Quantum bond vibrations in p-xylylene, C₈H₈

In a Su–Schrieffer–Heeger model without Coulomb terms, 8 π electrons in all, each of spin ½, move on 8 carbon atoms, bonded along 1–2–3–4–5–6, 2–8–7–5. The one-electron matrix h has −t on each of the 8 bonds, and each t is the coordinate of its own untruncated oscillator, with the potential (t − 1)²/κ and the quantum ω. In units of an unstrained bond's hopping, κ = 0.8 and ω = 0.1. Enclose the ground energy E, counted from the free oscillators' zero-point energy.

Bounds are rounded outwards (lower ones down, upper ones up), and both terms of a bond's energy are rounded so as to lower it. The tables' gaps come from the printed numbers.

At t = 1, det(x + h) = (x − 1)(x + 1)(x³ + x² − 3x − 1)(x³ − x² − 3x + 1). The occupied Hückel levels are −2.170, −1.481, −1.000, −0.311, which before rounding give −9.925. A Lewis structure that doubles 1–2, 3–4, 5–6, 7–8, at t = 1.8, gives E ≤ −4·2.8 = −11.2.

At any geometry the electrons' energy is at least −tr|X|, with X = h − μ, and tr|X| ≤ tr(A + XA⁻¹X)/2 for every matrix A > 0. That is quadratic in the t's, so H lies above a set of softened harmonic oscillators. For μ = 0 and a diagonal A, each atom adds −A/2. A bond gains −ct², with c the mean of 1/A on its two atoms, and its ground energy is −c/(1 − κc) + (ω/2)(√(1 − κc) − 1).
A = 2.2, as in McClelland's bound, gives E ≥ −8·1.1 − 8(0.7143 + 0.0102) = −14.596. Better, take A = 1.7 on the two atoms with one bond, 2.2 on the four atoms with two bonds and 2.7 on the two atoms with three bonds:
two bonds of type 1–3: c = 220/459, 1 − κc = 283/459, energy −0.7774 − 0.0108
two bonds of type 2–2: c = 5/11, 1 − κc = 7/11, energy −0.7143 − 0.0102
four bonds of type 2–3: c = 245/594, 1 − κc = 199/297, energy −0.6156 − 0.0091
So E ≥ −(2·1.7 + 4·2.2 + 2·2.7)/2 − 2·0.7882 − 2·0.7245 − 4·0.6247 = −14.3242.

From above, relaxing the bonds to t = 1 + κp, with p the bond order, moves the levels to −3.17, −2.17, −1.70, −0.70, at an elastic cost of 2.817. From the unrounded levels, that determinant gives E ≤ −12.658, and mixing in states with one phonon and one electron–hole pair gives E ≤ −12.681 (10 ms). The unrounded levels' HOMO–LUMO gap goes from 0.622 to 1.399. The tables give upper minus lower bound relative to the upper bound's gain over Hückel, here 2.756. The choice A = |X|, with μ at the Fermi level, makes the inequality exact at one geometry. At the relaxed one its diagonal is 1.43, 2.38, 1.97, 1.97, 2.38, 1.43, 1.97, 1.97. The first two rows are worked above, and each later bound is a separate certificate with a full matrix A.
A | E ≥ | gap
a number | −14.596 | 69%
by number of bonds | −14.3242 | 60%
|X| with every t ≈ 1.49 | no bound: the oscillators are unstable | undefined
|X| at the relaxed geometry | −12.782 | 3.7%
optimized (4 ms) | −12.781 | 3.6%

At the relaxed geometry the comparison potential touches the true one and is convex, so for classical nuclei that geometry is the global minimum (to 10⁻⁶ in energy). The optimized A leaves frequencies of 0.52, 0.53, 0.66, 0.69, 0.75, 0.79, 0.81, 0.83 times ω. Against the determinant it loses 0.123, 1.2% of that in the potential's minimum and 98.8% in zero-point energy, while the phonon admixture gains 0.023. Uncertified:
bonds | Hückel p | relaxed t | mean t in the lower bound
1–2, 5–6 | 0.76 | 1.68 | 1.67
2–3, 2–8, 4–5, 5–7 | 0.45 | 1.29 | 1.30
3–4, 7–8 | 0.82 | 1.70 | 1.69

one change | range of relaxed t | E ≥, relaxed A | E ≥, optimized A | E ≤ | gap
ω = 0.03 | as above | −12.696 | −12.696 | −12.665 | 1.1%
ω = 0.3 | as above | −13.030 | −13.017 | −12.723 | 11%
ω = 0.5 | as above | −13.278 | −13.244 | −12.761 | 17%
ω = 1 | as above | −13.898 | −13.778 | −12.839 | 32%
κ = 0.1 | 1.04 to 1.08 | −10.279 | −10.279 | −10.261 | 5.4%
κ = 0.2 | 1.09 to 1.17 | −10.633 | −10.633 | −10.599 | 5.0%
κ = 0.3 | 1.13 to 1.25 | −10.988 | −10.988 | −10.940 | 4.7%
κ = 1.2 | 1.39 to 2.08 | −14.243 | −14.241 | −14.113 | 3.1%
κ = 1.5 | 1.45 to 2.37 | −15.354 | −15.352 | −15.208 | 2.7%